Size consistency of a 2-RDM bound: one N–H σ bond and one lone pair of fluoramine with its N–H4 bond stretched to 1.80 Å, far from a copy

A. Fluoramine (FH₂N, SMILES NF), with its N–H4 bond stretched from 1.02 to 1.80 Å. We keep 4 electrons in 3 atom-centred combinations of RHF/6-31G orbitals, and freeze the other 14. They are 1 = p(N→H4), 2 = s(H4), 3 = sp(N).

B is a copy of A, with orbitals 4, 5 and 6.

H = Σ h_pq E_pq + ½ Σ (pq|rs)(E_pq E_rs − δ_qr E_ps), where E_pq = a_p†a_q + b_p†b_q, and a and b annihilate up and down electrons. Our bounds are for this finite model, defined by these rounded integrals, with h_pq = h_qp, (pq|rs) = (qp|rs) = (rs|pq) and all others zero. All energies are in millihartree.
h11 = −2131, h22 = −1371, h33 = −2339, h44 = −2131, h55 = −1371, h66 = −2339, h12 = −87, h13 = −133, h23 = −52, h45 = −87, h46 = −133, h56 = −52
(11|11) = 742, (11|22) = 329, (11|33) = 636, (22|22) = 665, (22|33) = 274, (33|33) = 806, (44|44) = 742, (44|55) = 329, (44|66) = 636, (55|55) = 665, (55|66) = 274, (66|66) = 806
(12|12) = 8, (13|13) = 76, (23|23) = 2, (45|45) = 8, (46|46) = 76, (56|56) = 2
(11|12) = −16, (11|13) = 41, (11|23) = 3, (22|12) = −3, (22|13) = 35, (22|23) = −8, (33|12) = −21, (33|13) = −1, (33|23) = 5, (44|45) = −16, (44|46) = 41, (44|56) = 3, (55|45) = −3, (55|46) = 35, (55|56) = −8, (66|45) = −21, (66|46) = −1, (66|56) = 5
(12|13) = 4, (12|23) = 1, (13|23) = −5, (45|46) = 4, (45|56) = 1, (46|56) = −5

A and B are so far apart that they don't interact, but we treat them as one system, with one electron removed, so N = 7. Does the error of a lower bound add over the two, and how cheaply can we bound the energy E of the lowest doublet to within 1.5, using no density matrix that covers a whole molecule? The variational 2-RDM (two-electron reduced density matrix) lower bound, or bootstrap, is a semidefinite program. Its unknowns are the one- and two-body moments (expectation values), and it minimizes ⟨H⟩ under conditions that the true state meets. The moments that it finds, the minimizer, need not be those of any state. They can be taken real, and averaged over spin rotations, the changes of orbitals' signs that leave H unchanged and a common phase of A's orbitals. For an open shell, averaging over rotations makes the program smaller but the bound weaker. We start with the sum rules ⟨N⟩ = 7, ⟨E_pq N⟩ = 7⟨E_pq⟩ and ⟨S²⟩ = ¾, and with ⟨O†O⟩ ≥ 0 for every O that removes two electrons (the P condition), adds two (Q) or moves one (G). At each step we try further conditions, going on to larger ones, up to a limit, if none gains much. We shortlist them by their results, and from that list keep the cheapest that meets the target, or else the cheapest that gains at least two thirds as much as the best.

For orbital 1, say, n1 = E11, m1 = 2 − n1, q1 = n1 − 1, S1 is its spin, and z1 and s1 project on zero and single occupation. A configuration lists the number of electrons in each orbital. The upper bound comes from a trial state, here an equal mixture of the two degenerate lowest doublet eigenvectors, at −10408.32. Its main configurations, with their weights rounded down, are 112102 17.6%, 102112 17.6%, 112201 7.5%, 201112 7.5%, 112012 6.6%, 012112 6.6%. Numbers are computed in floating point unless they are called proved. Proved bounds are rounded outwards. Unproved energies and gains can be off by 1 in their last digit, as we round them so that they add up. Working uses the printed numbers, an expectation value given without working uses the unrounded moments, and a 0 may be a small number rounded.

The best way to share the electrons is A with 3 electrons and spin ½, at −4966.82, and B with 4 electrons and spin 0, at −5441.50, or the reverse. On each alone, P, Q and G leave gaps of 0.26 and 0.00, which add up to 0.26. H has no terms that link A and B, so equally good minimizers can differ in the moments that do, and a difference or violation there may cost no energy.

Step 1. P, Q and G give −10486.78, which leaves a gap of 78.46. We show a few of the moments, rounded, in units of 10⁻³. We mostly pick ones that differ a lot from the trial state's, or that a test below depends on.
moment | meaning | trial state | minimizer
q1 | excess electrons in p(N→H4) of A | 51 | −41
q4 | excess electrons in p(N→H4) of B | 51 | −41
s2 | s(H4) of A singly occupied | 565 | 701
q2m3 | excess electrons in s(H4) of A times holes in sp(N) of A | −93 | −39
q5m6 | excess electrons in s(H4) of B times holes in sp(N) of B | −93 | −39
E13² | a pair from sp(N) of A to p(N→H4) of A | −34 | −80
E46² | a pair from sp(N) of B to p(N→H4) of B | −34 | −80
Against the trial state, the minimizer changes the terms of H that move no electrons by −99.2. Among the others, it saves most on moving a pair from sp(N) of A to p(N→H4) of A (−3.5), then a pair from sp(N) of B to p(N→H4) of B (−3.5).

From the trial state to the minimizer, A's mean number of electrons goes 3.5000 → 3.5000, its variance 0.2500 → 0.0308 and its squared spin 0.3750 → 0.4337. A's energy changes by −39.23, and B's by −39.23.

At each step we separately build a bound on each molecule's own energy, and may reserve a numbered test for one of them, even if other kinds of test promise more. To find the other numbered tests, we scan thousands of simple inequalities at the minimizer, and pick a few that it breaks, favouring short ones with a large estimated gain.

(1) X = m3 − q1 − q2, or 4 less the electrons in molecule A, takes integer values, so X² ≥ X.
⟨X⟩ = ⟨m3 − q1 − q2⟩ = 199 − (−41) − (−261) = 501
⟨X²⟩ = ⟨2 + m3 − s1 − s2 + 2 z3 + 2 q1q2 − 2 q1m3 − 2 q2m3⟩ = 2000 + 199 − 689 − 701 + 2(9) + 2(−174) − 2(138) − 2(−39) = 281
⟨½X(X − 1)⟩ = ½(281) − ½(501) = −110, which is impossible. The trial state gives 0.

(2) An odd number of electrons in p(N→H4) of B and s(H4) of B leaves a net spin. With Y = q4 + q5 − 2 m6 + 1 and T = S4 + S5, Y + 2Tz is odd, so its square is at least 1, and averaging over rotations gives 3Y² + 4T² ≥ 3.
⟨Y²⟩ = ⟨3 + 2 q4 + 2 q5 − s4 − s5 + 8 z6 + 2 q4q5 − 4 q4m6 − 4 q5m6⟩ = 3000 + 2(−41) + 2(−261) − 689 − 701 + 8(9) + 2(−174) − 4(138) − 4(−39) = 334
⟨T²⟩ = ⟨¾ s4 + ¾ s5 + 2 S4·S5⟩ = ¾(689) + ¾(701) + 2(−372) = 298.5
⟨3Y² + 4T² − 3⟩ = 3(334) + 4(298.5) − 3000 = −804, which is impossible. The trial state gives 38.

(3) Let F be the part of H on molecule A.
Diagonalizing it for each number of electrons and spin that can occur there, and rounding down to eighths, shows that F is at least: (0, 0) 0, (1, ½) −2410.875, (2, 0) −4042.625, (2, 1) −3932.875, (3, ½) −4966.875, (3, 3/2) −4688, (4, 0) −5441.5, (4, 1) −5340.625, (5, ½) −5303.875, (6, 0) −4685.
With X = n1 + n2 + n3 − 4, it follows that F ≥ L = −5441.875 − 475 X. This is a subsystem constraint.
As plain numbers, the minimizer has ⟨F⟩ = −5243.39 and ⟨X⟩ = −0.5, so ⟨F − L⟩ = −5243.39 + 5441.875 + 475(−0.5) = −39.015, which is impossible. The trial state gives 0.22.

Erdahl's T1 condition is ⟨O†O + OO†⟩ ≥ 0 for any sum O of products of three annihilators. The three-body terms cancel. T2 is like T1, but for products of a creator followed by two annihilators. Braces limit O to some orbitals. Three sets in braces give the orbitals for each of O's three factors. Doublet or quartet limits O to that spin. We can ask that a few orbitals have a positive reduced density matrix, with only the electron numbers and spins that the other orbitals can complete. Its higher moments are new unknowns, shared with any other condition on those orbitals. A triangle inequality says that the probabilities of an occupation pattern on three spin orbitals and of its opposite have a nonnegative sum. The Brillouin conditions are ⟨[H, E_pq]⟩ = 0, which holds in any eigenstate.
A condition's cost is its number of Lagrange multipliers: one for an equation or inequality, and r(r + 1)/2 for each spin block with r rows, which makes 2034 for P, Q and G. Its least eigenvalue is that of its matrix at the current minimizer, in the moments' units, with a row for each distinct product of operators. Its gain is the rise in the bound when we add it and solve again. A density matrix has a row for each allowed state. Higher moments are chosen to make the least eigenvalue as large as possible, even where kept conditions share them.
We usually include T1 or T2 on one whole molecule, drawn at random. To search for good orbitals for another condition, we estimate the gains of many choices, solve with up to three of the most promising, and list the best. Other candidates may just take the orbitals of a numbered test. In all we solve with 19 conditions, and list 12.
condition | cost | least eigenvalue | gain
(3) alone | 1 | – | 39.01
(2) alone | 1 | – | 7.88
(1) alone | 1 | – | 65.81
Brillouin conditions | 15 | – | 0.00
(1) for every choice of orbitals | 20 | – | 65.81
doublet T1 on {4,5,6} | 36 | −60 | 25.26
density matrix of {1,2,4} | 104 | −2.1 | 6.05
T1 on {1,2,3,6} | 220 | −60 | 29.71
quartet T2 on {3,4,5,6} | 300 | −4.7 | 0.58
T2 on {4,5,6}†{4,6}{4,5,6} | 345 | −9.7 | 0.64
T2 on {1,2,3} | 423 | −10 | 0.75
all triangle inequalities | 440 | −18 | 7.90
Nothing comes from the Brillouin conditions, since P, Q and G are the same in any orbitals, so that no rotation of the minimizer can lower its energy. We keep (1) alone, and the gap falls to 12.65.

Step 2.
moment | meaning | trial state | minimizer
q1 | excess electrons in p(N→H4) of A | 51 | 7
q4 | excess electrons in p(N→H4) of B | 51 | 7
S1·S4 | spin correlation of p(N→H4) of A and p(N→H4) of B | 0 | 10
S1·S6 | spin correlation of p(N→H4) of A and sp(N) of B | 0 | 4
E13 | an electron from sp(N) of A to p(N→H4) of A | 218 | 221

A's mean number of electrons goes 3.5000 → 3.5000, its variance 0.2500 → 0.2500 and its squared spin 0.3750 → 0.3526. A's energy changes by −6.323, and B's by −6.323.

(4) Let T = S1 + S2 + S3, the spin of molecule A, and R = S − T. They must couple to spin ½, so T·S = ½(S² + T² − R²) is 0 if T² = 0, and otherwise has these ranges: T² = ¾, −¼ to ¾; T² = 2, −½ to 1; T² = 15/4, −¾ to 5/4. So T² − T·S ≥ 0.
⟨T·R⟩ = ⟨S1·S4 + S1·S5 + S1·S6 + S2·S4 + S2·S5 + S2·S6 + S3·S4 + S3·S5 + S3·S6⟩ = 10 + 4 + 4 + 4 + (−1) + (−1) + 4 + (−1) + (−1) = 22
With T·S = T² + T·R, ⟨T² − T·S⟩ = ⟨−T·R⟩ = −22, which is impossible. The trial state gives 0.

(5) An odd number of electrons in molecule B leaves a net spin. With Y = q4 + q5 − m6 + 1 and T = S4 + S5 + S6, Y + 2Tz is odd, so 3Y² + 4T² ≥ 3.
⟨Y²⟩ = ⟨3 + 2 q4 + 2 q5 − m6 − s4 − s5 + 2 z6 + 2 q4q5 − 2 q4m6 − 2 q5m6⟩ = 3000 + 2(7) + 2(−328) − 180 − 722 − 610 + 2(4) + 2(−165) − 2(100) − 2(−86) = 496
⟨T²⟩ = ⟨¾ s4 + ¾ s5 + ¾ s6 + 2 S4·S5 + 2 S4·S6 + 2 S5·S6⟩ = ¾(722) + ¾(610) + ¾(171) + 2(−383) + 2(−8) + 2(4) ≈ 353
⟨3Y² + 4T² − 3⟩ = 3(496) + 4(353) − 3000 = −100, which is impossible. The trial state gives 0.

We solve with 19 conditions, and list 11.
condition | cost | least eigenvalue | gain
(4) alone | 1 | – | 0.95
(5) alone | 1 | – | 0.48
(4) for every choice of orbitals | 10 | – | 0.95
(5) for every choice of orbitals | 20 | – | 0.95
(1) for every choice of orbitals | 20 | – | 0.00
doublet T1 on {4,5,6} | 36 | −13 | 1.78
density matrix of {2,4,5} | 104 | −0.04 | 0.03
T1 on {3,4,5,6} | 220 | −13 | 1.91
quartet T2 on {1,4,5,6} | 300 | −3.9 | 0.56
T2 on {4,5,6}†{4,6}{4,5,6} | 345 | −15 | 2.13
T2 on {1,2,3} | 423 | −18 | 2.22
The last addition has cut the gain of (1) for every choice of orbitals from 65.81 to 0.00. We keep doublet T1 on {4,5,6}, and the gap falls to 10.87.

Step 3. The unit is now 10⁻⁴.
moment | meaning | trial state | minimizer
q1 | excess electrons in p(N→H4) of A | 515 | −12
S1·S3 | spin correlation of p(N→H4) of A and sp(N) of A | 91 | −74
S4·S5 | spin correlation of p(N→H4) of B and s(H4) of B | −3541 | −4112
E13 | an electron from sp(N) of A to p(N→H4) of A | 2181 | 2494
E54 | an electron from p(N→H4) of B to s(H4) of B | 6897 | 7088

A's mean number of electrons goes 3.5000 → 3.4082, its variance 0.2500 → 0.2416 and its squared spin 0.3750 → 0.4193. A's energy changes by +36.55, and B's by −47.42.

(6) An odd number of electrons in molecule A leaves a net spin. With Y = q1 + q2 − m3 + 1 and T = S1 + S2 + S3, Y + 2Tz is odd, so 3Y² + 4T² ≥ 3.
⟨Y²⟩ = ⟨3 + 2 q1 + 2 q2 − m3 − s1 − s2 + 2 z3 + 2 q1q2 − 2 q1m3 − 2 q2m3⟩ = 30000 + 2(−12) + 2(−3771) − 2135 − 7096 − 5745 + 2(45) + 2(−1598) − 2(1179) − 2(−1044) = 4082
⟨T²⟩ = ⟨¾ s1 + ¾ s2 + ¾ s3 + 2 S1·S2 + 2 S1·S3 + 2 S2·S3⟩ = ¾(7096) + ¾(5745) + ¾(2045) + 2(−3443) + 2(−74) + 2(31) = 4192.5
⟨3Y² + 4T² − 3⟩ = 3(4082) + 4(4192.5) − 30000 = −984, which is impossible. The trial state gives 0.

We solve with 13 conditions, and list 7.
condition | cost | least eigenvalue | gain
(6) alone | 1 | – | 0.52
doublet T1 on {1,2}{1,3}{1,3} | 21 | −136 | 1.71
T1 on {1,2,3} | 37 | −147 | 2.25
density matrix of {2,4,5} | 104 | −1.2 | 0.27
quartet T2 on {1,2,3,6} | 300 | −42 | 0.64
T2 on {1,2,3}†{1,3}{1,2,3} | 345 | −172 | 2.46
T2 on {1,2,3} | 423 | −200 | 2.56
The last addition has raised the gain of the density matrix of {2,4,5} from 0.03 to 0.27. We keep doublet T1 on {1,2}{1,3}{1,3}, and the gap falls to 9.16.

Step 4.
moment | meaning | trial state | minimizer
S2·S3 | spin correlation of s(H4) of A and sp(N) of A | −135 | −38
S4·S6 | spin correlation of p(N→H4) of B and sp(N) of B | 91 | −1
S5·S6 | spin correlation of s(H4) of B and sp(N) of B | −135 | −20
E13 | an electron from sp(N) of A to p(N→H4) of A | 2181 | 2114
E13² | a pair from sp(N) of A to p(N→H4) of A | −341 | −447
Against the trial state, the minimizer changes the terms of H that move no electrons by −9.5. Among the others, it saves most on moving an electron from sp(N) of A to p(N→H4) of A (−0.9), then a pair from sp(N) of A to p(N→H4) of A (−0.8), then a pair from sp(N) of B to p(N→H4) of B (−0.4).

A's mean number of electrons goes 3.5000 → 3.4892, its variance 0.2500 → 0.2499 and its squared spin 0.3750 → 0.3686. A's energy changes by +0.32, and B's by −9.48.

T2′ extends T2 by letting each of its two squares add its own single annihilators, on any of the same orbitals, to O.
We solve with 23 conditions, and list 11.
condition | cost | least eigenvalue | gain
Brillouin conditions | 15 | – | 0.00
doublet T1 on {1,2,3} | 36 | −25 | 0.38
T2 on {1,2,3}†{1,2}{1,2} | 84 | −31 | 0.28
density matrix of {1,2,4} | 104 | −2.0 | 0.31
T1 on {1,2,3,6} | 220 | −25 | 0.54
quartet T2 on {1,2,3,5} | 300 | −46 | 0.58
T2 on {4,5,6} | 423 | −89 | 1.45
T2 on {1,2,3} | 423 | −80 | 1.52
T2′ on {1,2,3}†{1,3}{1,2,3} | 510 | −109 | 2.90
density matrix of {1,2,4,6} | 846 | −0.86 | 0.31
T1 on {1,2,3,4,6} | 875 | −25 | 0.54
We keep T2′ on {1,2,3}†{1,3}{1,2,3}, and the gap falls to 6.26.

Step 5.
moment | meaning | trial state | minimizer
q2 | excess electrons in s(H4) of A | −3573 | −2645
s2 | s(H4) of A singly occupied | 5653 | 6418
S1·S2 | spin correlation of p(N→H4) of A and s(H4) of A | −3541 | −4244
E21 | an electron from p(N→H4) of A to s(H4) of A | 6897 | 7190
E46 | an electron from sp(N) of B to p(N→H4) of B | 2181 | 2543

A's mean number of electrons goes 3.5000 → 3.6481, its variance 0.2500 → 0.2281 and its squared spin 0.3750 → 0.2652. A's energy changes by −71.56, and B's by +65.30.

We solve with 22 conditions, and list 12. From a long list like this one we also drop some at random, but never the best of all.
condition | cost | least eigenvalue | gain
Brillouin conditions | 15 | – | 0.00
T1 on {3,4,5,6} | 220 | −12 | 0.23
quartet T2 on {1,4,5,6} | 300 | −33 | 0.42
T2 on {4,5,6} | 423 | −98 | 1.72
T2 on {1,2,3} | 423 | 1.0 | 0.00
T2′ on {4,5,6}†{4,6}{4,5,6} | 510 | −99 | 3.15
doublet T1 on {1,2}{1,2,3,5}{1,2,3,4,6} | 820 | −51 | 0.01
quartet T2 on {1,4,5,6}†{1,4,5,6}{3,4,5,6} | 820 | −33 | 0.42
density matrix of {1,3,4,5} | 846 | −0.95 | 0.48
T1 on {1,2,4,5,6} | 875 | −30 | 0.23
density matrices of {1,3,4,5} and {2,3,4,5} | 1692 | −0.95 | 0.48
all of T1 | 2695 | −53 | 0.24
We keep T2′ on {4,5,6}†{4,6}{4,5,6}, and the gap falls to 3.11.

Step 6.
moment | meaning | trial state | minimizer
s2 | s(H4) of A singly occupied | 5653 | 5787
q1q2 | excess electrons in p(N→H4) of A times excess electrons in s(H4) of A | −2067 | −1973
S1·S3 | spin correlation of p(N→H4) of A and sp(N) of A | 91 | 18
S4·S6 | spin correlation of p(N→H4) of B and sp(N) of B | 91 | 19
E13 | an electron from sp(N) of A to p(N→H4) of A | 2181 | 2143

A's mean number of electrons goes 3.5000 → 3.4986, its variance 0.2500 → 0.2500 and its squared spin 0.3750 → 0.3791. A's energy changes by −0.8813, and B's by −2.2241.

(7) Let F be the part of H on molecule A.
Diagonalizing it for each number of electrons and spin that can occur there shows that F is at least: (0, 0) 0, (1, ½) −2410.875, (2, 0) −4042.625, (2, 1) −3932.875, (3, ½) −4966.875, (3, 3/2) −4688, (4, 0) −5441.5, (4, 1) −5340.625, (5, ½) −5303.875, (6, 0) −4685.
With X = n1 + n2 + n3 − 3 and T = S1 + S2 + S3, it follows that F ≥ L = −5005.5 − 699 X + 263 X² + 50 T².
As plain numbers, the minimizer has ⟨F⟩ = −5205.04, ⟨X⟩ = 0.4986, ⟨X²⟩ = 0.4986 and ⟨T²⟩ = 0.3791, so ⟨F − L⟩ = −5205.04 + 5005.5 + 699(0.4986) − 263(0.4986) − 50(0.3791) ≈ −1.11, which is impossible. The trial state gives 0.59. Mixing in 1.11/1.7 ≈ 65% of the trial state would repair it, so alone it can close at most that much of the gap.

We solve with 10 conditions, and list 9.
condition | cost | least eigenvalue | gain
(7) alone | 1 | – | 0.15
T1 on {4,5,6} | 37 | 0 | 0.00
T2′ on {1,2,3}†{2,3}{1,2,3} | 510 | −13 | 0.63
density matrices of {1,2,4,5} and {1,2,4,6} | 1692 | −2.4 | 0.00
all of T1 | 2695 | −24 | 0.02
quartet T2 | 4095 | −9.2 | 0.00
T2 on {1,2,3,4,5}†{1,2,3}{1,2,4,5} | 6085 | −3.7 | 0.00
T2′ on {1,3,4,5,6} | 10455 | −25 | 0.74
all of T2 | 27531 | −33 | 0.29
We keep T2′ on {1,2,3}†{2,3}{1,2,3}, and the gap falls to 2.48.

We stop here, at our limit of six steps.

In place of our additions, the density matrices of {1,2,3} and {4,5,6} would treat each molecule exactly, cost 208 and leave 0.00. Since H conserves A's number of electrons, we could also fix it with further sum rules, and take the least of the bounds for all possible numbers. For those nearest the trial state's, P, Q and G alone then give −9346.39 for 2, −10408.59 for 3, −10408.59 for 4 and −9346.39 for 5.

Our six additions cost 1588, and fall short of the target. Leaving out each addition in turn would lose 33.01, 0.02, 0.00, 0.52, 3.31 and 0.63. For comparison, P, Q and G would leave 22.73 with all of T1 at a cost of 2695, or 68.65 with all of T2′ at a cost of 30201.

For the member of the multiplet with Sz = S, which S₊ annihilates, instead of the average over rotations, P, Q and G alone would cost 5772 and leave an energy gap of 61.39.

For the conditions that we kept, the Lagrange multipliers write H as a constant plus terms with nonnegative expectation values (a sum-of-squares certificate, too long to print). Rounding them and the trial state, checking in exact arithmetic and rounding the result outwards proves −10410.81 ≤ E ≤ −10408.31.
Evaluating the certificate in the trial state shows where the remaining gap is, rounded so as to add up: 0.10 in P, 0.08 in Q, 0.10 in G, 0.03 in doublet T1 on {4,5,6}, 0.49 in T2′ on {1,2,3}†{1,3}{1,2,3}, 1.41 in T2′ on {4,5,6}†{4,6}{4,5,6} and 0.27 in T2′ on {1,2,3}†{2,3}{1,2,3}. The other conditions have under 0.01 each.